Casimir inequalities for the spin-½ Heisenberg comb

Each cell n ∈ ℤ has spins aₙ and bₙ of length ½ (ħ = 1), and

H = Σₙ [4 aₙ·aₙ₊₁ − aₙ·bₙ].

Bound the ground-state energy per cell, e, in exact rationals by adding angular momenta.

Bounds and percentage ranges are rounded outwards (lower ends down, upper ends up). The gap and percentages come from the printed bounds.

Averaged over n, let x = ⟨aₙ·aₙ₊₁⟩ and y = ⟨aₙ·bₙ⟩, so that e = 4x − y. A block here is two groups of spins, with one coupling inside each and one between them. The pairs in a group of total length A add up to [A(A + 1) − Σs(s + 1)]/2, and groups of lengths A ≥ B have a scalar product in [−B(A + 1), AB]. A block's lowest level is a linear inequality on the means, and a linear program combines these.

Single bonds give x ≥ −3/4 and y ≤ 1/4, so e ≥ −3 − 1/4 = −13/4 = −3.25.

Blocks of three spins:
- a₂·(a₁ + a₃) ≥ −½×(1 + 1), so x ≥ −1/2 (the last optimum had −3/4).
Then e = 4x − y ≥ −2 − 1/4 = −9/4 = −2.25. An optimal point is x = −1/2, y = 1/4. Such blocks of four, five or six gain nothing in x and y alone.

All two-group blocks of up to six among seven consecutive spins (ordered a₁, b₁, a₂, …), with 10 unknowns, stay at −9/4.

From above, take products of blocks in which two groups at full length are coupled to their least total spin. The projection theorem gives the moments, and a bond between blocks has their product. Periods of 1, 2, 3 and 4 cells were searched.
- Single spins, repeated every two cells: point a₁, b₁ up and a₂, b₂ down. Then x = −1/4 and y = 1/4, so e ≤ −5/4 = −1.25.
- Pairs, repeated every two cells: couple a₁ with a₂ to a singlet, so that ⟨a₁·a₂⟩ = −3/4; point b₁, b₂ up. Then x = (−3/4 + 0)/2 = −3/8 and y = 0, so e ≤ −3/2 = −1.5.
- Up to five spins: nothing lower was found.

Numerically, locally translation-invariant density matrices on 10 spins certify e ≥ −1.960 (0.5 s for the best cluster tried), and a matrix-product state of bond dimension 32 certifies e ≤ −1.908 (1 s). The gap between the rational bounds −9/4 and −3/2 is 0.750, about 39% of |e| ≈ 1.908. By the numerical bounds, the rational lower bound's own error is 38 to 46% of that gap.

The matrix-product state has x = −0.433 and y = 0.175 (uncertified). Its excess over −9/4 is the sum of each inequality's slack times its multiplier:

inequality | slack | multiplier | product
x ≥ −1/2 | 0.067 | 4 | 0.268
y ≤ 1/4 | 0.075 | 1 | 0.075

These products, from the rounded means, add up to 0.343.